A one-dimensional complex A₃BC with contact forces

The real line holds three bosons A of mass 4 and charge −1, one particle B of mass 4 and charge 1 and one particle C of mass 5 and charge 4. H = Σpᵢ²/2mᵢ + Σgᵢⱼδ(xᵢ − xⱼ) over ten pairs (ħ = 1), with the charges' products g(AA) = 1, g(AB) = −1, g(AC) = −4 and g(BC) = 4. Is A₃BC stable, and where is the bottom E of its spectrum?

Decimal bounds are rounded outwards (lower ones down, upper ones up). Percentages come from the printed bounds.

A pair of reduced mass μ has the cusp exp(−κ|x|), with κ = −μg: κ(AA) = −1 × 2 = −2, κ(AB) = 1 × 2 = 2, κ(AC) = 4 × 20/9 = 80/9 and κ(BC) = −4 × 20/9 = −80/9. So AB is bound at −½ × 2 × 1 = −1 and AC is bound at −½ × 80/9 × 4 = −160/9.

Hall–Post: the internal kinetic energy is the sum of the pairs' relative ones with weights (mᵢ + mⱼ)/21, and each weight divides that pair's energy. Dropping the AA and BC repulsion leaves E ≥ −3 × 1/(8/21) − 3 × (160/9)/(3/7) = −9527/72 ≥ −132.3195.

Barta: E is at least the least Hψ/ψ of any positive ψ. The product ψ of the ten cusps cancels every δ, and decays in each gap at the rate a = Σκ of the pairs spanning it. With vᵢ = −∂ᵢ ln ψ/mᵢ, the ten orderings up to reflection have
ordering | a | v | Hψ/ψ = −Σ½mv²
AAABC | 62/9, 160/9, 98/3, 160/9 | −31/18, −49/18, −67/18, 67/18, 32/9 | −970/9
AAACB | 62/9, 160/9, 98/3, −26/9 | −31/18, −49/18, −67/18, 64/9, −13/18 | −4750/27
AABAC | 62/9, 160/9, 62/9, 160/9 | −31/18, −49/18, 49/18, −49/18, 32/9 | −82
AABCA | 62/9, 160/9, 62/9, 62/9 | −31/18, −49/18, 49/18, 0, 31/18 | −3362/81
AACAB | 62/9, 160/9, 0, −26/9 | −31/18, −49/18, 32/9, 13/18, −13/18 | −490/9
AACBA | 62/9, 160/9, 0, 62/9 | −31/18, −49/18, 32/9, −31/18, 31/18 | −578/9
ABAAC | 62/9, 0, 62/9, 160/9 | −31/18, 31/18, −31/18, −49/18, 32/9 | −578/9
ABACA | 62/9, 0, 62/9, 62/9 | −31/18, 31/18, −31/18, 0, 31/18 | −1922/81
ACAAB | 62/9, 62/9, 0, −26/9 | −31/18, 0, 31/18, 13/18, −13/18 | −1130/81
BAAAC | −26/9, 0, 62/9, 160/9 | 13/18, −13/18, −31/18, −49/18, 32/9 | −490/9
The least value, in AAACB, proves E ≥ −4750/27 ≥ −175.9260. The rate between B and A₃C is −26/9, so ψ is not normalizable and is no trial state.

The v need not be a gradient. Squaring ∂ᵢ + mᵢvᵢ proves E ≥ −max Σ½mv² whenever the separation speeds of two neighbours, before and after their exchange, add up to at least −2g: −2 for AA, 2 for AB, 8 for AC and −8 for BC. The optimum rounds to this, with v reversed and negated in mirror images.
ordering | v | Σ½mv²
AAABC | −0.34, −1.34, −2.34, 4.04, 0 | 47.4168
AAACB | −0.46, −1.46, −2.46, 3.5, 0 | 47.4146
AABAC | −0.94, −1.94, 1.93, −2.45, 2.73 | 47.38145
AABCA | −1.67, −2.67, 2.91, −0.62, 2.2 | 47.4128
AACAB | −1.97, −2.97, 1.03, 3.07, 0.56 | 47.53285
AACBA | −1.19, −2.19, 2.41, −2.06, 2.45 | 47.43685
ABAAC | −1.48, 0.64, −1.23, −2.23, 3.42 | 47.4126
ABACA | −2.34, 0.94, −2.64, 0.76, 3.11 | 47.4458
ACAAB | −3.32, −1.27, 2.73, 1.73, 0.45 | 47.37365
BAAAC | −0.27, −0.39, −1.39, −2.39, 3.56 | 47.4224
In ACAAB, for instance, AC has 2.05 + 5.95 = 8 with CAAAB, CA has 4 + 4 = 8 with AACAB, AA has 2 × (−1) = −2 and AB has −1.28 + 3.28 = 2 with ACABA. Hence E ≥ −47.53285.

For an upper bound, let the rate in a gap depend freely on the two groups that it separates: a = 8.1 for A–A₂BC, 0.01 for B–A₃C, 22.3 for C–A₃B, 15.9 for A₂–ABC, 8.1 for AB–A₂C, 15.9 for AC–A₂B and 22.4 for BC–A₃.
ordering | probability, rounded to sum to 1 | v | Σ½mv² | contacts Σga
AAABC | 0.0001 | −2.025, −1.95, −1.625, 0.025, 4.46 | 70.82 | 8.1 + 15.9 − 22.4 + 89.2 = 90.8
AAACB | 0.1325 | −2.025, −1.95, −1.625, 4.478, 0.0025 | 71.22 | 8.1 + 15.9 − 89.6 + 0.04 = −65.56
AABAC | 0.0001 | −2.025, −1.95, 0, −1.6, 4.46 | 70.66 | 8.1 − 15.9 − 15.9 − 89.2 = −112.9
AABCA | 0.0002 | −2.025, −1.95, 0, 1.56, 2.025 | 30.09 | 8.1 − 15.9 + 63.6 − 32.4 = 23.4
AACAB | 0.3665 | −2.025, −1.95, 1.56, 2.0225, 0.0025 | 30.07 | 8.1 − 63.6 − 32.4 − 0.01 = −87.91
AACBA | 0.0004 | −2.025, −1.95, 1.56, 0, 2.025 | 30.09 | 8.1 − 63.6 + 32.4 − 8.1 = −31.2
ABAAC | 0.0002 | −2.025, 0, −1.95, −1.6, 4.46 | 70.66 | −8.1 − 8.1 + 15.9 − 89.2 = −89.5
ABACA | 0.0004 | −2.025, 0, −1.95, 1.56, 2.025 | 30.09 | −8.1 − 8.1 − 63.6 − 32.4 = −112.2
ACAAB | 0.3665 | −2.025, −1.56, 1.95, 2.0225, 0.0025 | 30.07 | −32.4 − 63.6 + 8.1 − 0.01 = −87.91
BAAAC | 0.1331 | −0.0025, −2.0225, −1.95, −1.6, 4.46 | 70.64 | −0.01 + 8.1 + 15.9 − 89.2 = −65.21
The unrounded entries give E ≤ −40.9420, and sums of 3, 8 and 24 such functions, with identical particles told apart and then symmetrized, give −42.0245, −42.5597 and −42.6794 (4.2 s).

Against E ≤ −42.6794, relative gaps are 210% for Hall–Post, 312% for Barta and 11% for the unrounded v, whose bound is −47.4363 (40 ms). Dropping the AA repulsion lowers that to −58.894. Dropping the BC repulsion lowers that to −53.513.

The same bound on the fragments gives thresholds of at least −47.0296 for B + A₃C, at least −34.5866 for AB + A₂C, at least −33.6721 for A + A₂BC, at least −19.5556 for AC + A₂B, at least −17.7779 for A₂ + ABC, at least −2.2944 for C + A₃B and 0 for BC + A₃. The upper bound is not below the value for B + A₃C, so stability is left open.